Density-matrix conditions for a seven-site cluster with 14 bonds in the attractive Hubbard model

The seven sites have one orbital each, and the 14 bonds are 1–2–3–4–5–6, 1–3, 1–5, 1–7, 2–5, 2–7, 3–6, 3–7, 4–6 and 5–7. The Hamiltonian is H = −t Σ hᵢⱼ + U Σ nᵢ↑nᵢ↓, where hᵢⱼ = Σσ (c†ᵢσ cⱼσ + h.c.) hops along a bond. Here t = 1 and U = −2, so energies are in units of t.

We bound E₀, the lowest energy of this finite lattice model with nine electrons and any spin, by minimizing ⟨H⟩ under conditions that every two-electron density matrix obeys. The dual solutions are verified in interval arithmetic.

Bounds are rounded outwards (lower ones down, upper ones up, after a tiny safety margin that can shift even round values). Gaps, gains and their percentages come from the printed numbers.

The one-electron levels are −4.117, −1.368, 0, 1 (three times) and 2.485, so nine free electrons leave an open shell, with three in the three orbitals at 1. The best determinant found gives E₀ ≤ −14.222 and a Lanczos vector of spin 1/2 over 735 determinants gives E₀ ≤ −14.435, a correlation energy of 0.213.

Averaged over spin rotations and the 24 permutations of the sites that preserve H, the one- and two-electron density matrices have 107 distinct entries, which fix ⟨H⟩ and are tied by ⟨Σnᵢ⟩ = 9 and ⟨c†c(Σnᵢ − 9)⟩ = 0. Condition D asks for ⟨A†A⟩ ≥ 0 for every combination A of products cc, which gives blocks of 28 singlet and 21 triplet pairs. Alone, it lets all 36 electron pairs take the ground state of two electrons with the one-body terms divided by 8. That energy is at least −2.1698 for a singlet and −0.6857 for a triplet, so E₀ ≥ 36×(−2.1698) = −78.1128. This puts 4.17 electrons in one orbital.

Q does the same for c†c†, and G for c†c less a constant, with 49 charge and 49 spin operators. T1 and T2 ask for ⟨A†A + AA†⟩ ≥ 0 with A made of ccc or of c†cc, in which three-electron terms cancel; T2 has 343 spin-½ and 147 spin-3/2 operators. Symmetry splits the blocks further.

conditions | largest block | seconds | E₀ ≥ | gap/correlation energy
DQ | 13 | 0.07 | −26.962 | 5881%
DG | 19 | 0.1 | −15.141 | 331%
DQG | 19 | 0.1 | −15.063 | 295%
DQG + T1 | 32 | 0.2 | −14.864 | 201%
DQG + T2 terms within a bond | 34 | 0.1 | −15.060 | 293%
DQG + T2 terms on any two sites | 49 | 0.2 | −15.043 | 285%
DQG + T1 + T2 | 100 | 0.9 | −14.793 | 168%
DQG at Sᶻ = ½, without the spin average | 37 | 0.5 | −14.533 | 46%

The optima found violate the missing conditions by these lowest eigenvalues, for A with a unit vector of coefficients over distinct products of spin orbitals.

optimum | Q (singlet, triplet) | G (charge, spin) | T1 (spin ½, 3/2) | T2 (spin ½, 3/2)
D | −1.8, −1.8 | −8.1, −15 | −2.3, −2.3 | −15, −15
DQ | imposed | −1.5, −1.6 | −0.47, −0.47 | −1.6, −1.6
DG | −0.092, −0.013 | imposed | −0.10, −0.11 | −0.11, −0.039
DQG | imposed | imposed | −0.11, −0.11 | −0.025, −0.021
DQG + T1 | imposed | imposed | imposed | −0.033, −0.029

A most violated T2 operator at the DQG optimum has 1%, 36% and 63% of its weight on one, two and three sites. Of the 0.270 that T1 and T2 gain together, T1 alone brings 74% and T2 within bonds 1%. Taking one block out of DQG lowers its unrounded bound by 11.296 for G's spin block, 0.031 for Q's singlets, 0.016 for D's singlets, 0.004 for G's charge block and 0.002 for Q's triplets, and by under 0.001 for D's triplets. Some of the uncertified optimal moments compare with the symmetry-averaged trial state's as follows.

moment | DQ | DQG | all five | trial state
⟨n₁⟩ | 1.238 | 0.998 | 1.101 | 1.212
⟨n₃⟩ | 1.351 | 1.382 | 1.278 | 1.396
⟨n₄⟩ | 1.292 | 1.621 | 1.570 | 1.286
⟨n₁↑n₁↓⟩ | 1.666 | 0.391 | 0.455 | 0.507
⟨n₃↑n₃↓⟩ | 1.554 | 0.533 | 0.488 | 0.529
⟨n₄↑n₄↓⟩ | 1.620 | 0.730 | 0.710 | 0.390
⟨h₁₂⟩ | 0.345 | 0.573 | 0.474 | 0.414
⟨h₁₃⟩ | 0.265 | 0.561 | 0.542 | 0.525
⟨h₃₄⟩ | 0.297 | 0.636 | 0.627 | 0.689
⟨h₄₆⟩ | 0.453 | 0.034 | 0.087 | 0.572
⟨S₁·S₂⟩ | −0.044 | −0.045 | −0.032 | −0.040
⟨S₁·S₃⟩ | −0.027 | −0.028 | −0.027 | −0.025
⟨S₃·S₄⟩ | −0.031 | −0.035 | −0.035 | −0.035
⟨S₄·S₆⟩ | −0.069 | −0.026 | −0.018 | 0.042
natural occupation 4 | 1.066 | 1.603 | 1.527 | 1.005
natural occupation 5 | 1.066 | 0.712 | 0.864 | 1.005
natural occupation 6 | 1.066 | 0.712 | 0.864 | 1.000

As the electron number N varies, the first three rungs give these lower bounds.

N | best determinant | trial spin | E₀ ≤ | DQ | DG | DQG | last gap/correlation energy
5 | −12.609 | 1/2 | −12.867 | −22.678 | −13.111 | −13.090 | 86%
6 | −14.014 | 0 | −14.289 | −31.523 | −14.340 | −14.310 | 7.6%
7 | −13.830 | 1/2 | −14.032 | −42.001 | −14.624 | −14.496 | 230%
8 | −14.653 | 0 | −14.823 | −34.408 | −14.951 | −14.861 | 22%
9 | −14.222 | 1/2 | −14.435 | −26.962 | −15.141 | −15.063 | 295%
10 | −14.884 | 0 | −15.210 | −21.187 | −15.313 | −15.241 | 9.5%
11 | −14.650 | 1/2 | −14.808 | −17.428 | −15.469 | −15.063 | 161%